Pairing of 29 active neutrons in orbits of a spherical Nilsson potential: quasi-spin bounds

Above a frozen core, the model keeps seven levels (0i13/2, 1f5/2, 2p1/2, 1g9/2, 0i11/2, 0j15/2, 2d5/2) at ε = 0, 0.7, 1.4, 4.7, 6.2, 6.5, 8 MeV, with room for 7, 3, 1, 5, 6, 8, 3 time-reversed pairs. Of the 29 neutrons, one in 0i11/2 stays unpaired (seniority 1), and its fixed energy 6.2 is left out. With p_j pairs in level j, and S₊ = Σ S_j₊ creating a pair in any state,
H = 1.4 p₂ + 2.8 p₃ + 9.4 p₄ + 12.4 p₅ + 13 p₆ + 16 p₇ − G S₊S₋, G = 0.6 MeV.
Bound the lowest energy E in this sector.

Bounds are rounded outwards (lower ones down, upper ones up), and the terms that go into them to the safe side. Gaps come from the printed numbers, unless stated otherwise.

Blocking leaves Ω = 7, 3, 1, 5, 5, 8, 3 places for 14 pairs. The levels are quasi-spins 7/2, 3/2, 1/2, 5/2, 5/2, 4, 3/2, with S_j₊S_j₋ = p_j(Ω_j − p_j + 1). The Fermi sea p = (7, 3, 1, 3, 0, 0, 0) gives E ≤ 35.2 − 0.6·(7·1 + 3·1 + 1·1 + 3·3) = 23.2. The total quasi-spin is ≤ 16, so its Casimir gives S₊S₋ ≤ 14·19 = 266 and E ≥ 35.2 − 0.6·266 = −124.4. The state φ that attains 266 fills each level to 7/16, and has energy (7/16)·268 − 159.6 ≤ −42.3.

Schur complement. The state φ draws 14 of 32 places without replacement, so its energy variance is (14·18/31)·[3344.32/32 − (268/32)²] ≤ 279.39. Orthogonal to φ the quasi-spin is ≤ 15, so S₊S₋ ≤ 13·18 and H ≥ 35.2 − 0.6·234 = −105.2. The lower root of (−42.35 − E)(−105.2 − E) = 279.39 gives E ≥ −109.4.

Pair vibrations (RPA). Close the lowest three levels, with eleven pairs and energy 7. Let b = S_j₋/√Ω_j above and S_j₊/√Ω_j below. Then b†b is at most the number of excitations and [b, b†] ≤ 1, so Bogoliubov's sum of squares for true bosons, if stable, still bounds H from below. Give the bosons the coupling 0.17, and bound the other 0.43 of G by the Casimir. The modes solve
7/z + 3/(z − 1.4) + 1/(z − 2.8) + 5/(9.4 − z) + 5/(12.4 − z) + 8/(13 − z) + 3/(16 − z) = 1/0.17.
At z = 6.15 the left side is at most 1.139 + 0.632 + 0.299 + 1.539 + 0.800 + 1.168 + 0.305 < 1/0.17, so this chemical potential is stable, and the roots below that are ≤ 0.77, 2.38 and 4.67. Their shifts from the closed levels give the zero-point energy, and the three extra pairs count at the chemical potential, so E ≥ 7 + 3·6.15 − (0.77 − 0) − (2.38 − 1.4) − (4.67 − 2.8) − 0.43·266 ≥ −92.6.

Barta. No off-diagonal element of H is positive, so E is at least the least local energy Hψ/ψ of any ψ > 0. With the amplitude Π x_j^p_j on each placement of the 14 pairs, Hψ/ψ = Σ 2ε_j p_j − G[14 + (Σ p_j/x_j)(Σ (Ω_j − p_j) x_j)]. For x = 1, 1, 0.94, 0.61, 0.54, 0.53, 0.47, the five lowest of the 6,473 fillings p and the highest are
(7, 3, 1, 3, 0, 0, 0): 35.2 − 0.6·(14 + 15.982·9.57) ≥ −65.0
(7, 3, 0, 4, 0, 0, 0): 41.8 − 0.6·(14 + 16.56·9.9) ≥ −65.0
(7, 2, 0, 5, 0, 0, 0): 49.8 − 0.6·(14 + 17.2·10.29) ≥ −64.8
(0, 0, 0, 5, 5, 1, 3): 170 − 0.6·(14 + 25.73·14.65) ≥ −64.6
(7, 2, 1, 4, 0, 0, 0): 43.2 − 0.6·(14 + 16.63·9.96) ≥ −64.6
(1, 3, 1, 0, 0, 6, 3): 133 − 0.6·(14 + 22.768·12.81) ≥ −50.4
So E ≥ −65.0.

Two-level pieces. Write H as a sum of six pieces, each with one step of the spectrum and a share of G, so that E is at least the sum of their minima. With q pairs above level k, a piece is tridiagonal in q, for two quasi-spins that Perron–Frobenius makes maximal.
k | piece | quasi-spins | q | lowest ≥
1 | 1.4 q − 0.054 S₊S₋ | 7/2, 25/2 | 7 to 14 | −0.63
2 | 1.4 q − 0.06 S₊S₋ | 5, 11 | 4 to 14 | −4.30
3 | 6.6 q − 0.294 S₊S₋ | 11/2, 21/2 | 3 to 14 | −26.21
4 | 3 q − 0.138 S₊S₋ | 8, 8 | 0 to 14 | −19.85
5 | 0.6 q − 0.024 S₊S₋ | 21/2, 11/2 | 0 to 11 | −4.31
6 | 3 q − 0.03 S₊S₋ | 29/2, 3/2 | 0 to 3 | −6.92
Piece 1 has diagonal (2.24, 2.776, 3.528, 4.496, 5.68, 7.08, 8.696, 10.528) and off-diagonal −0.054·(√1008, √1836, √2400, √2640, √2520, √2028, √1176). Shifted by 0.63, its pivots are 2.87, 2.38, 1.91, 1.46, 1.05, 0.684, 0.683, 6.1 > 0.
Piece 6 has diagonal (−6.72, −3.72, −0.6, 2.64) and off-diagonal −0.03·(√672, √884, √648). Shifted by 6.92, its pivots are 0.200, 0.176, 1.80, 9.2 > 0.
Summing all six, E ≥ −62.3.

The projected BCS state (S₁₊ + 0.93 S₂₊ + 0.86 S₃₊ + 0.6 S₄₊ + 0.51 S₅₊ + 0.5 S₆₊ + 0.43 S₇₊)¹⁴|blocked⟩/14! has a squared norm of about 7920, the t¹⁴ coefficient of (1 + t)⁷ (1 + 0.8649 t)³ (1 + 0.7396 t) (1 + 0.36 t)⁵ (1 + 0.2601 t)⁵ (1 + 0.25 t)⁸ (1 + 0.1849 t)³. It has ⟨p⟩ ≈ 4.62, 1.88, 0.587, 2.01, 1.62, 2.53, 0.759 and, from unrounded values, Σ 2ε_j⟨p_j⟩ ≤ 88.2938 and ⟨S₊S₋⟩ ≥ 242.0964, so E ≤ 88.2938 − 0.6·242.0964 ≤ −56.964. Barta's least and greatest local energies Hψ/ψ for a converged ψ > 0 (6,473 components, 0.3 s) give −56.978 ≤ E ≤ −56.977, with ⟨p⟩ ≈ 4.63, 1.88, 0.589, 2.01, 1.63, 2.50, 0.754. That upper bound is a gain of 80.177 MeV on the sea, of which this projected state misses 0.016%.

The column G = 0.6 gives the gap from each lower bound above to −56.977, as a share of that gain. The other two use their own gains, and retuned, unrounded bounds.
method | G = 0.15 | G = 0.6 | G = 2.4 | time
Casimir | 973% | 84% | 15% | <1 ms
Schur | 934% | 65% | 3.1% | <1 ms
bosons | 81% | 44% | 9.1% | 0.2 s
Barta | 163% | 10% | 0.41% | 60 ms
two-level pieces | 151% | 6.6% | 0.30% | 0.2 s